Band bottom of a rhombohedral array of quantum dots with space group R3̄

A particle in the infinite continuum has H = −∇²/(4π²) + V. The cell is spanned by two unit vectors 120° apart and a perpendicular one of length 2, with extra translations (2/3, 1/3, 1/3) and (1/3, 2/3, 2/3). With centres in fractional coordinates, V = −15 in balls of radius 0.18 centred at (0, 7/15, 23/30), (0, 8/15, 7/30), (2/15, 1/3, 0.1), (2/15, 0.8, 17/30), (0.2, 1/3, 17/30) and (0.2, 13/15, 0.1); and V = 0 elsewhere. Bound its least energy E₀.

Bounds are rounded outwards (lower ones down, upper ones up), and each term in a sum's upper bound is rounded up. Percentage widths come from the printed numbers.

The balls fill f = 18×(4π/3)×0.18³/(2×√3/2) ≈ 0.253874 of the cell. So ⟨V⟩ ≈ −3.8081, its variance is σ² ≈ 42.6199, and −15 ≤ E₀ ≤ −3.80. Wave vectors are listed in the reciprocal basis, so exp(2πi G·r) is periodic for integers G = (h, j, l) with j + l − h divisible by 3, and |G|² = (4/3)[h² + hj + j² + 0.1875l²]. The ground state is periodic, and every wave but the constant has kinetic energy t = |G|² ≥ 19/12. Temple's bound fails, since 19/12 − 15 doesn't exceed ⟨V⟩. Capping all those t at 19/12 lowers H to 19/12 + V minus 19/12 times the projector on the constant. So E is a lower bound if 19/12 + V − E is positive, with harmonic mean at least 19/12. At E = −13.86 that mean is 1/(0.253874/(19/12 − 1.14) + 0.746126/(19/12 + 13.86)) ≈ 1.610.

The Fourier coefficients are V(G) = V f F S, where F = 3(sin x − x cos x)/x³ at x = 2π|G| × radius, and S is the mean of exp(−2πi G·r) over the centres. Let w sum |V(G)|² over a set of equivalent G, so that by Parseval the w total σ². Off the constant, H ≥ t − 15, so by the Schur complement any E below −161/12 with Σ w/(t − 15 − E) ≤ ⟨V⟩ − E is a lower bound. Try E = −14.37, with F and w calculated from unrounded values:

G | count | t | x | F | S | w | w/(t − 0.63) ≤
(1, 0, 1) | 6 | 19/12 | 1.42 | 0.812 | −0.033 | 0.0636 | 0.067
(0, 0, 3) | 2 | 2.25 | 1.70 | 0.740 | −0.309 | 1.5177 | 0.937
(0, 1, 2) | 6 | 7/3 | 1.73 | 0.732 | 0.312 | 4.528 | 2.659
(1, 1, 0) | 6 | 4 | 2.26 | 0.573 | −0.348 | 3.457 | 1.026
(1, 0, 4) | 6 | 16/3 | 2.61 | 0.465 | −0.291 | 1.59 | 0.339
(0, 2, 1) | 6 | 67/12 | 2.67 | 0.446 | 0.099 | 0.168 | 0.034
(2, −1, 3) | 6 | 6.25 | 2.83 | 0.398 | 0.368 | 1.87 | 0.333
(1, 1, 3) | 6 | 6.25 | 2.83 | 0.398 | −0.153 | 0.324 | 0.058

The remaining 29.1, or 68% of σ², has t ≥ 19/3 and adds at most 5.103. The total, 10.556, is under ⟨V⟩ − E ≥ 10.561, so E₀ ≥ −14.37, which is worse than −13.86.

In real space, cut out a ball of radius 0.197 around each dot, with a free (Neumann) wall, which can only lower the energy. These don't overlap, and H ≥ 0 between them. At E = −12.3 the radial solution sin(qr)/r has q ≈ 10.324, no node, and u′/u ≈ −8.61 at r = 0.18. The outer solution, with decay rate 22.04 and no slope at the wall, has the lower value −8.62 there. Joined, they make a positive u with Hu ≥ Eu, so E₀ ≥ −12.3, which is better than −13.86.

Now keep all waves below t = Λ, and write [g] for a function's matrix in them. Schur's bound subtracts ([V²] − [V]²)/(Λ − 15 − E) from [V]. Capping the kinetic energy at Λ replaces [V] by [1/(Λ + V − E)]⁻¹ − Λ + E, since a positive g is at least [1/g]⁻¹. Either way, E is a lower bound if t plus that matrix has no eigenvalue below E.

waves | Λ | Ritz (upper) | Schur | capped | width/(⟨V⟩ − E₀) | time
1 | 19/12 | −3.80 | −16.72 | −13.86 | 157% | 5 ms
15 | 4 | −5.69 | −16.30 | −12.44 | 105% | 7 ms
51 | 91/12 | −8.51 | −14.33 | −11.25 | 43% | 13 ms
155 | 16 | −10.03 | −11.13 | −10.63 | 9.3% | 53 ms
391 | 30.25 | −10.15 | −10.52 | −10.42 | 4.2% | 0.3 s
999 | 667/12 | −10.230 | −10.338 | −10.324 | 1.5% | 2.9 s

So −10.324 ≤ E₀ ≤ −10.230. The table's percentages take ⟨V⟩ − E₀ as 6.4219. From 155 waves on, the width falls about as Λ^−1.5. The Ritz state has kinetic energy 3.3, and 90% of its weight in the balls, which fill 25%.

Second-order perturbation theory has Σw/t ≈ 0.040 + 0.675 + 1.941 + 0.864 + 0.298 + 0.030 + 0.299 + 0.052, plus at most 4.595. Its energy, in [−12.61, −8.00], isn't placed on either side of E₀ by these bounds.

At other strengths:

V scaled by | ⟨V⟩ | capped, one wave | E₀ from 391 waves
−1 | 3.81 | 0.37 | [1.152, 1.214]
0.25 | −0.95 | −2.73 | [−1.479, −1.452]
1 | −3.81 | −13.86 | [−10.42, −10.15]
4 | −15.23 | −58.83 | [−54.29, −53.47]